Forces and potentials from energy bounds for ¹A′ and ³A′ in LiHeH⁴⁺ (isosceles triangle with apex angle 90°, R = 2 bohr)

Two electrons move in the continuum around fixed nuclei: Li and H are each a distance R from He, at an angle of 90°, where R = 2. In atomic units Ĥ = h₁ + h₂ + 1/r₁₂, with h = −∇²/2 − 3/r_Li − 2/r_He − 1/r_H. Energies omit the nuclear repulsion, 2/2 + 6/2 + 3/2.828 ≈ 5.061. The point group is Cs, with Li at (1.05, 0, 0), He at (−0.84, −0.63, 0) and H at (−1.48, 1.26, 0). In each of the sectors ¹A′ (totally symmetric) and ³A′, the levels are E₀ ≤ E₁ ≤ …, with each multiplet counted once. What does an enclosure of E₀ prove about the exact state?

Bounds are rounded outwards (lower ones and ρ down, upper ones up), and the factor 2λ + 2c − s is rounded up. Relative widths come from the printed numbers.

Certified lower bounds on the levels of h include −5.877 (1a′), −4.025 (2a′), −2.641 (3a′) and −2.320 (4a′). Their sums bound the levels of Ĥ, as the repulsion is positive. Bazley's projection, 1/r₁₂ ≥ (Q r₁₂ Q)⁻¹ with Q spanned by the pairs of 35 orbitals, restores part of it:

sector | some low configurations without repulsion | Bazley's E₀ ≥ | Bazley's E₁ ≥
¹A′ | (1a′)² −11.754, 1a′ 2a′ −9.902, 1a′ 3a′ −8.518 | −10.202 | −9.321
³A′ | 1a′ 2a′ −9.902, 1a′ 3a′ −8.518, 1a′ 4a′ −8.197 | −9.375 | −8.029

A normalized ψ of K correlated Gaussians has λ = ⟨Ĥ⟩ and r = (Ĥ − λ)ψ. Even with half its kinetic energy, h is certified to stay above −11.9. So with T the electrons' kinetic energy and any s > 0, Ĥ + c ≥ (T + s)/2 for c = 23.8 + s/2. Given ρ ≤ E₁ and μ ≥ ⟨r|(Ĥ + c)⁻¹|r⟩, the weighted Temple inequality bounds λ − E₀ by ε = μ(ρ + c)/(ρ − λ). Where Bazley's bound on E₀ is closer, ε is the distance to that. The part χ of ψ orthogonal to the exact state lies above ρ and has ⟨χ|Ĥ − E₀|χ⟩ ≤ ε, so ‖χ‖² ≤ b = ε/(ρ − λ) and ⟨χ|T|χ⟩ ≤ τ = 2ε + (2λ + 2c − s)b. By hydrogen's inequality ⟨χ|1/r|χ⟩ ≤ ‖χ‖‖∇χ‖, its 1/r₁₂ is at most √(bτ), and its Σ1/r over both electrons twice that. For an operator A ≥ 0, √⟨A⟩ obeys the triangle inequality, so the exact mean lies between the two values (√⟨ψ|A|ψ⟩ ± √⟨χ|A|χ⟩)², once the larger is divided by 1 − b. Each step is rounded outwards, with μ covering the rounding of λ, and each ± has one more unit in its last digit for the rounding of the root before it.

¹A′ has ρ = −9.321, s = 5 and c = 26.3. Some smaller bases give:

K | λ | μ | ε | b | τ | √(T in ψ) ± √τ | exact T
32 | −10.0563 | 0.00149 | 0.0345 | 0.0470 | 1.37 | 2.65 ± 1.19 | [2, 16]
64 | −10.05693 | 0.000160 | 0.00370 | 0.00503 | 0.146 | 2.646 ± 0.384 | [5.1, 9.3]
128 | −10.056989 | 1.55×10⁻⁵ | 0.000358 | 0.000487 | 0.0142 | 2.646 ± 0.121 | [6.3, 7.7]

At K = 256 (45 s), λ = −10.0569949 and μ = 2.44×10⁻⁶. Rounding up, ε = 0.0000563, b = 0.0000563/0.7359949 = 7.65×10⁻⁵, τ = 2·0.0000563 + 27.49·7.65×10⁻⁵ = 0.00222 and √(bτ) = 0.000413.

A | mean in ψ | its root ± √(bound in χ) | exact mean | relative width
T | 6.99971 | 2.6457 ± 0.0473 | [6.75, 7.26] | 7.3%
1/r₁₂ | 1.46879 | 1.2119 ± 0.0205 | [1.419, 1.519] | 6.8%
Σ1/r_Li | 5.17176 | 2.2742 ± 0.0289 | [5.04, 5.31] | 5.2%
Σ1/r_He | 1.13858 | 1.0670 ± 0.0289 | [1.07, 1.21] | 12%
Σ1/r_H | 0.73304 | 0.8562 ± 0.0289 | [0.684, 0.784] | 14%

³A′ has ρ = −8.029, s = 5 and c = 26.3. Some smaller bases give:

K | λ | μ | ε | b | τ | √(T in ψ) ± √τ | exact T
32 | −9.3603 | 0.00179 | 0.0147 | 0.0111 | 0.350 | 2.571 ± 0.593 | [3.9, 10.2]
64 | −9.36109 | 0.000238 | 0.00327 | 0.00246 | 0.0776 | 2.571 ± 0.280 | [5.2, 8.2]
128 | −9.361180 | 2.38×10⁻⁵ | 0.000327 | 0.000246 | 0.00776 | 2.5713 ± 0.0882 | [6.16, 7.08]

At K = 256 (41 s), λ = −9.3611886 and μ = 3.25×10⁻⁶. Rounding up, ε = 0.0000446, b = 0.0000446/1.3321886 = 3.35×10⁻⁵, τ = 2·0.0000446 + 28.88·3.35×10⁻⁵ = 0.00106 and √(bτ) = 0.000189.

A | mean in ψ | its root ± √(bound in χ) | exact mean | relative width
T | 6.61170 | 2.5713 ± 0.0327 | [6.44, 6.79] | 5.3%
1/r₁₂ | 0.51823 | 0.7199 ± 0.0139 | [0.498, 0.539] | 7.9%
Σ1/r_Li | 3.53579 | 1.8804 ± 0.0196 | [3.46, 3.62] | 4.5%
Σ1/r_He | 2.50308 | 1.5821 ± 0.0196 | [2.44, 2.57] | 5.2%
Σ1/r_H | 0.87757 | 0.9368 ± 0.0196 | [0.841, 0.915] | 8.4%

The total energy E is E₀ ∈ [λ − ε, λ] plus the centres' own [5.0606, 5.0607]. The virial theorem gives the force on a uniform stretch, −R dE/dR = E + ⟨T⟩:

state | E | E + ⟨T⟩ | dE/dR | the frame tends to
¹A′ | [−4.9965, −4.9962] | [1.7535, 2.2638] | [−1.14, −0.87] | expand
³A′ | [−4.3007, −4.3004] | [2.1393, 2.4896] | [−1.25, −1.06] | expand

The exact means are ordered (with overlapping ones in braces) as follows.
T: {³A′, ¹A′}
1/r₁₂: ³A′ < ¹A′
Σ1/r_Li: ³A′ < ¹A′
Σ1/r_He: ¹A′ < ³A′
Σ1/r_H: ¹A′ < ³A′